Lowest level of a polyomino of 13 squares with free, repulsive and attractive walls

· A B · ·
· C D E ·
· F G H ·
I J K L M

In the union of these 13 unit squares, a particle has the energy ∫|∇ψ|² + ∮αψ², so that ∂ψ/∂n + αψ = 0 on the boundary. Here α = −2 along the right of M; α = 1 along the left of I and the top of M; and α = 0 (free, or Neumann) on every other wall. Bound the lowest eigenvalue λ, in the continuum, and decide its sign. Where is the coarse lower bound's slack?

Bounds are rounded outwards (lower ones down, upper ones up). Gaps come from the printed numbers.

A constant ψ gives λ ≤ (1×2 − 2×1)/13 = 0. Along a straight run of squares, the energy per unit probability is at least the lowest level of an interval with the same length and end coefficients.

direction | runs | length | α at the ends | level ≥
along x | AB | 2 | 0, 0 | 0
along x | CDE, FGH | 3 | 0, 0 | 0
along x | IJKLM | 5 | −2, 1 | −4.0001
along y | ACFJ, BDGK | 4 | 0, 0 | 0
along y | EHL | 3 | 0, 0 | 0
along y | I | 1 | 0, 0 | 0
along y | M | 1 | 0, 1 | 0.7401

No square's two runs are cheaper than I's, so slicing gives λ ≥ −4.0001.

From above, try a piecewise bilinear ψ with these corner values:

 ·  0  0  0  ·  ·
 ·  0  0  0  0  ·
 ·  0  0  0  0  ·
 0  0  0  0  1 11
 0  0  0  0  2 17

Summed over A to M, ∫|∇ψ|² = (0 + 0 + 0 + 0 + 0 + 0 + 0 + 4 + 0 + 0 + 0 + 16 + 1036)/6 = 176 and ∫ψ² = (0 + 0 + 0 + 0 + 0 + 0 + 0 + 4 + 0 + 0 + 0 + 28 + 2674)/36 = 451/6. The integral of ψ² is 199 where α = −2 and 133/3 where α = 1. So λ ≤ −26/11 ≤ −2.363.

Hersch's method gives each shared edge its own number p, and adds p∫ψ² over that edge to the energy on one side and −p∫ψ² on the other, which changes nothing in total. Each square then separates into intervals with these Robin coefficients at their ends (α at walls), and λ is at least the lowest square's level. The table gives each interval's two coefficients and its ground state, with rounded constants and coordinates measured within the square, and adds up the exact levels, each rounded down.

square | x ends: ground state | y ends: ground state | level ≥
A | (0, −0.71): cosh(0.956x) | (−1.39, 0): cosh(1.53(1−y)) | −0.9143 − 2.3333 = −3.2476
B | (0.71, 0): cos(0.755(1−x)) | (−1.87, 0): cosh(1.95(1−y)) | 0.5697 − 3.7934 = −3.2237
C | (0, −1.57): cosh(1.68x) | (−0.78, 1.39): sinh(0.629(1−y) + 0.49) | −2.8306 − 0.3958 = −3.2264
D | (1.57, −0.65): sinh(0.277x + 0.18) | (−1.78, 1.87): sinh(1.78(1−y) + 1.8) | −0.0771 − 3.1593 = −3.2364
E | (0.65, 0): cos(0.729(1−x)) | (−1.86, 0): cosh(1.94(1−y)) | 0.5307 − 3.7584 = −3.2277
F | (0, −1.74): cosh(1.83x) | (−0.37, 0.78): sin(0.327(1−y) + 0.40) | −3.3548 + 0.1067 = −3.2481
G | (1.74, −1.86): cosh(1.86x + 1.7) | (−0.52, 1.78): sin(0.484(1−y) + 0.27) | −3.4711 + 0.2343 = −3.2368
H | (1.86, 0): cos(1.05(1−x)) | (−2.08, 1.86): cosh(2.08(1−y) + 1.4) | 1.1127 − 4.3417 = −3.2290
I | (1, −1.77): cosh(1.80x + 0.63) | (0, 0): 1 | −3.2326
J | (1.77, −1.88): cosh(1.88x + 1.7) | (0, 0.37): cos(0.573y) | −3.5446 + 0.3285 = −3.2161
K | (1.88, −1.92): cosh(1.92x + 2.3) | (0, 0.52): cos(0.664y) | −3.6899 + 0.4411 = −3.2488
L | (1.92, −2.1): cosh(2.10x + 1.5) | (0, 2.08): cos(1.09y) | −4.4220 + 1.1850 = −3.2370
M | (2.1, −2): sinh(2.00x + 1.8) | (0, 1): cos(0.860y) | −3.9927 + 0.7401 = −3.2526

Hence λ ≥ −3.2526, set by M. Subdividing tightens this. Each row below uses the optimal p on its grid for the lower bound, and Rayleigh–Ritz with piecewise biquadratic functions for the upper one. The best trial state's kinetic energy is 4.25. Graded parts grow as 1:3:5:… from both ends.

parts per side | numbers p | functions | lower | upper | gap/kinetic energy | time
1 | 17 | 71 | −3.2523 | −3.1857 | 1.6% | 9 ms
2 equal | 86 | 245 | −3.2510 | −3.2434 | 0.18% | 30 ms
4 graded | 380 | 905 | −3.2497 | −3.2480 | 0.040% | 50 ms
8 graded | 1592 | 3473 | −3.24932 | −3.24906 | 0.0061% | 0.2 s
16 graded | 6512 | 13601 | −3.249199 | −3.249148 | 0.0012% | 0.8 s

The attraction pulls λ below zero, which the bilinear trial state is the first to prove.

With undivided squares, the best p makes all 13 levels equal, and their Lagrange multipliers act as probabilities. On the best trial state the 13 inequalities have a total slack of −3.249148 − (−3.2523) ≈ 0.0032. The shares, uncertified, are:

square | multiplier | trial probability | slack
M | 98.2% | 98.2% | 22.8%
L | 1.7% | 1.6% | 20.8%
H | 0.1% | 0.1% | 55.3%
the other ten together | <0.1% | 0.1% | 1.1%